Ranking 4 shapes of H₆⁵⁺

Shape I: Sites 1–6 are fixed at (0,1,0), (0,1,1), (1,0,1), (1,1,1), (1,2,1) and (2,1,1), in units of 2.8.
Shape II: Sites 1–6 are fixed at (0,1,1), (1,0,1), (1,1,0), (1,1,1), (1,2,1) and (2,1,1), in units of 2.8.
Shape III: Sites 1–6 are fixed at (0,0,1), (0,1,1), (1,1,1), (1,2,0), (1,2,1) and (2,1,1), in units of 2.8.
Shape IV: Sites 1–6 are fixed at (0,0,1), (0,1,0), (0,1,1), (1,1,1), (2,1,1) and (2,2,1), in units of 2.8.
Each site holds a proton. An electron in ℝ³ has H = −½Δ − Σ Zᵢ/rᵢ in atomic units, Zᵢ being the 6 charges and rᵢ its distances to them. How do I, II, III and IV rank by the ground energy E, and by E + U with the nuclear repulsion U?

Bounds are rounded outwards (lower ones down, upper ones up). Differences and the percentage come from the printed bounds.

First, each one's point group, its repulsion, and the upper bound from an atomic orbital exp(−Zᵢrᵢ) on the best site:
I (Cs): U = 5/2.8 + 5/√15.68 + 2/√23.52 + 2/5.6 + 1/√39.2 is in [3.9776, 3.9777]. Site 4 feels the potential 4/2.8 + 1/3.96 ≈ 1.68, and gives E ≤ −2.16.
II (C₄v): U = 5/2.8 + 8/√15.68 + 2/5.6 is in [4.1631, 4.1632]. Site 4 feels the potential 5/2.8 ≈ 1.79, and gives E ≤ −2.26.
III (C₁): U = 5/2.8 + 4/√15.68 + 2/√23.52 + 1/5.6 + 2/√39.2 + 1/√47.04 is in [3.8520, 3.8521]. Site 3 feels the potential 3/2.8 + 2/3.96 ≈ 1.58, and gives E ≤ −2.06.
IV (C₁): U = 5/2.8 + 4/√15.68 + 1/5.6 + 3/√39.2 + 1/√47.04 + 1/√62.72 is in [3.7256, 3.7257]. Site 4 feels the potential 2/2.8 + 3/3.96 ≈ 1.47, and gives E ≤ −1.96.

By Lieb's monotonicity theorem, E can't fall if none of the 15 distances shrinks. No matching of equal nuclei does that for any two of I, II, III and IV.

Write E = −k²/2. Relative to −½Δ + k²/2, each k/rᵢ has the eigenvalue 1/n on the nth shell of Sturmians (hydrogen orbitals with exponent k) about its site. Raising these to 1/(N+1) past shell N can only strengthen the attraction, and dropping them only weaken it, so finite matrices enclose E (Birman–Schwinger). The table has these enclosures, and how many of the 6 pairs they order.
N | I | II | III | IV | by E | by E+U | time
2 | [−3.58, −1.17] | [−3.58, −1.23] | [−3.58, −1.14] | [−3.58, −1.11] | 0 | 0 | 0.1 s
4 | [−2.34, −1.87] | [−2.40, −2.02] | [−2.30, −1.78] | [−2.28, −1.67] | 0 | 0 | 0.1 s
6 | [−2.235, −2.161] | [−2.329, −2.278] | [−2.170, −2.069] | [−2.11, −1.95] | 4 | 3 | 0.4 s
8 | [−2.218, −2.189] | [−2.316, −2.292] | [−2.149, −2.115] | [−2.071, −2.023] | 6 | 6 | 2.0 s

With the best bounds above, the differences in E are I − II in [0.074, 0.127], III − I in [0.040, 0.103] and IV − III in [0.044, 0.126]. So II < I < III < IV. The widest enclosure is 22% of the least difference between II and IV, 0.221. The differences in E + U are III − IV in [0.000, 0.083], I − III in [0.022, 0.086] and II − I in [0.058, 0.112]. So IV < III < I < II.